Completing the square for LiHeH₂⁶⁺ as a kite

Nuclei 1,2 (charge 1) are at height z = 0, 0.3 from the z axis, at azimuths 0° and 180°; nucleus 3 (charge 2) is at (0,0,0.72); nucleus 4 (charge 3) is at (0,0,−0.36). They are held fixed. An electron in ℝ³, at distances r₁, …, r₄ from them, has H = −½Δ − 1/r₁ − 1/r₂ − 2/r₃ − 3/r₄ in atomic units. We bound its ground energy E from below by an inequality that holds point by point.

Bounds are rounded outwards (lower ones down, upper ones up), and the proved floor on W also leaves a small margin. Gaps, and the percentages of them closed, come from the printed numbers.

For any real vector field F, ‖∇ψ + Fψ‖² ≥ 0 shows that E is at least the infimum of W = V + ½div F − ½|F|², V being H's potential. With unit vectors uᵢ pointing away from the nuclei, div uᵢ = 2/rᵢ. So F = u₁ + u₂ + 2u₃ + 3u₄ cancels V exactly, but reaches |F| = 7 far away and proves only E ≥ −24.5.

The point group C₂v makes the sites within {1,2} equivalent. The distances are
site | to 1 | to 2 | to 3 | to 4
1 | 0 | 0.6 | 0.78 | 0.469
3 | 0.78 | 0.78 | 0 | 1.08
4 | 0.469 | 0.469 | 1.08 | 0

Keep those cusps but let F = Σ fᵢuᵢ weaken with tᵢ = rᵢ/(rᵢ + 0.6). Then V + ½div F = Σ [(fᵢ − Zᵢ)/rᵢ + ½uᵢ·∇fᵢ], Zᵢ being the charges. Tuning the coefficients, and then searching among round ones nearby, gives
f₁ = 1 − 5.5t₁ − 5.5t₁² + t₁t₂ + 4t₁t₃ + 4t₁t₄,
f₃ = 2 + 0.5t₃ − 1.5t₃² + 1.5t₃(t₁+t₂) − 3t₃t₄,
f₄ = 3 + 2.5t₄ − 2.5t₄² + 2.5t₄(t₁+t₂) − 2.5t₄t₃,
and the others by symmetry. Far away every t is 1, so Σ fᵢ = 2×(−1) + 1 + 5.5 = 4.5 and W = −10.125. At some nearer points, in floating point, with W from the two rounded columns before it:
point | all tᵢ | all fᵢ | V + ½div F | ½F² | W
centroid | 0.34 0.34 0.51 0.43 | −0.13 −0.13 1.73 3.80 | −9.050 | 1.991 | −11.041
midway 1–4 | 0.28 0.45 0.60 0.28 | 0.14 −0.85 1.91 3.59 | −7.676 | 2.095 | −9.771
midway 1–2 | 0.33 0.33 0.55 0.38 | −0.11 −0.11 1.76 3.70 | −9.050 | 1.884 | −10.934
midway 1–3 | 0.39 0.49 0.39 0.55 | −0.34 −0.97 1.84 4.29 | −8.057 | 1.719 | −9.776
midway 3–4 | 0.37 0.37 0.47 0.47 | −0.24 −0.24 1.75 3.93 | −8.865 | 1.875 | −10.740
At a nucleus W stays finite, but can depend on the direction of approach: −9.13 ± 1.38 at 1, −9.66 ± 0.91 at 3 and −8.90 ± 1.70 at 4. The lowest value that a search finds is −11.266, at the distances 0.42, 0.42, 0.82, 0.42 from the nuclei. Points prove nothing between them, so interval arithmetic covers space, up to symmetry, with about 60000 boxes, and proves W ≥ −11.28 in all of them and beyond. Hence E ≥ −11.28.

W is concave in the coefficients, so tuning them is a convex problem. The proved floors below come from unrounded coefficients, tuned with a penalty on their size and a margin far away to spare boxes; the last column is the optimum without those, on sample points and uncertified. If ten million boxes give no proof, the penalty is raised, and the table counts only the last try. Gaps are measured from the top of −10.606 ≤ E ≤ −10.593, which 15 Sturmian shells give in 3.3 s.
terms in fᵢ | coefficients | E ≥ | gap/(−E) | boxes | time | optimum
tᵢ | 3 | −15.2 | 43% | 6000 | 0.5 s | −15.1
up to tᵢ² | 6 | −13.1 | 24% | 9000 | 0.3 s | −12.9
up to tᵢ⁴ | 12 | −12.3 | 16% | 500000 | 1.3 s | −12.2
up to tᵢ², tᵢtⱼ | 13 | −10.91 | 3.0% | 1000000 | 7.3 s | −10.88
up to tᵢ³, tᵢtⱼ | 16 | −10.72 | 1.2% | 2000000 | 9.0 s | −10.71
up to tᵢ⁴, tᵢtⱼ, tᵢ²tⱼ, tᵢtⱼ² | 33 | −10.64 | 0.44% | 6000000 | 28 s | −10.626

From the optimum −12.9, two more powers of tᵢ close 30% of the gap, and the products tᵢtⱼ instead close 88%. Leaving out one product and its symmetric partners lowers the optimum −10.88 to −11.20 for t₃t₄ (1.08 apart), −11.11 for t₁t₃ (0.78 apart) and −11.06 for t₁t₄ (0.469 apart), but widens the fourth row's optimal gap by under a fifth for t₁t₂ (0.6 apart).